Two equal rooms joined by two doors

The hard box 0 < x < 16, 0 < y < 9 has a thin hard wall at x = 8, open for 0 < y < 3 and 6 < y < 7. Bound the lowest levels of the continuum −∇².

Bounds, including those on the lowest level's shift, are rounded outwards (lower ones down, upper ones up). Gaps and the shift come from the printed numbers.

Without the wall, the first levels are 337π²/20736 = 0.1604 and 145π²/5184 = 0.27606. With the doors shut, the first is 145π²/5184 = 0.27606. At energy E, the mode sin qy with q = mπ/9 has κ = √(q² − E), and with unit value at the wall and zero at both ends, its slope drops there by D = 2κ coth 8κ.

Weinstein's method lowers the levels by relaxing ψ = 0 on the wall to the single condition ∫gψ dy = 0. Take g = 12 on (3, 3.25), 5 on (3.25, 5.75), 8 on (5.75, 6), 7 on (7, 7.25) and 1 on (7.25, 9), so that G = ∫g sin qy dy = [12 cos(3q) − 7 cos(13q/4) + 3 cos(23q/4) − 8 cos(6q) + 7 cos(7q) − 6 cos(29q/4) − cos(9q)]/q. At E = 0.264:

m | κ | D | G | G²/D ≤
1 | 0.377032i | −5.985 | 18.124 | −54.88
2 | 0.47264 | 0.9463 | −1.813 | 3.48
3 | 0.9125 | 1.825 | −7.060 | 27.32
4 | 1.2983 | 2.5966 | −3.0703 | 3.64
5 | 1.668 | 3.336 | 1.953 | 1.15
6 | 2.0304 | 4.061 | 0.588 | 0.09
7 | 2.389 | 4.778 | 3.323 | 2.32
8 | 2.745 | 5.490 | 1.819 | 0.61
9 | 3.0993 | 6.199 | −4.675 | 3.53
10 | 3.4526 | 6.905 | −1.408 | 0.29

The later terms add at most 8.90, for a total of at most −3.55. A negative total means that the constraint removes the one level below E, so λ₁ ≥ 0.264. From above, let ψ solve −∇²ψ = Eψ in each room. Across the doors it is piecewise linear, with 0 at the ends and 2 at 1.5, 2 at 2.5 and 1 at 6.5. Its transform is F = [4/3 sin(3q/2) + 4 sin(5q/2) − 4 sin(3q) − 2 sin(6q) + 4 sin(13q/2) − 2 sin(7q)]/q². At E = 0.268:

m | κ | D | F | F²D ≤
1 | 0.3822997i | −9.169 | 2.5712 | −60.61
2 | 0.4684 | 0.9378 | 2.857 | 7.66
3 | 0.9103 | 1.821 | 3.284 | 19.64
4 | 1.2967 | 2.593 | 1.832 | 8.71
5 | 1.667 | 3.334 | −0.319 | 0.34
6 | 2.0294 | 4.059 | −0.395 | 0.64
7 | 2.388 | 4.776 | −0.8847 | 3.74
8 | 2.744 | 5.488 | −0.535 | 1.58
9 | 3.0986 | 6.197 | 0.675 | 2.83
10 | 3.452 | 6.904 | 0.153 | 0.17

The later terms add at most 8.81, for a total of at most −6.49. This has the sign of ∫|∇ψ|² − Eψ², so λ₁ ≤ 0.268. With several functions of each kind the sums become matrices, whose negative eigenvalues count the levels. The first row below starts afresh, with a constant g on each piece of wall and a single hat function in each door, and later rows subdivide these, most finely near the wall's tips. Levels that the first row already fixes to within 0.05% are left out.

functions g, ψ | λ₁ | λ₃ | λ₅ | λ₁'s gap/shift | time
2, 2 | 0.2625 to 0.2692 | 0.556 to 0.618 | 0.681 to 0.708 | 65% | 0.1 s
10, 6 | 0.2652 to 0.2665 | 0.6040 to 0.6082 | 0.6936 to 0.6983 | 13% | 0.2 s
19, 14 | 0.26560 to 0.26591 | 0.6053 to 0.6064 | 0.6951 to 0.6963 | 3.0% | 0.3 s
38, 32 | 0.265733 to 0.265758 | 0.6057 to 0.6059 | 0.6956 to 0.6958 | 0.24% | 0.5 s

The shift of λ₁ from the shut room is 0.01030 to 0.01033, and the table divides by the first. This shift is also the splitting from the lowest odd state, since that ignores the doors.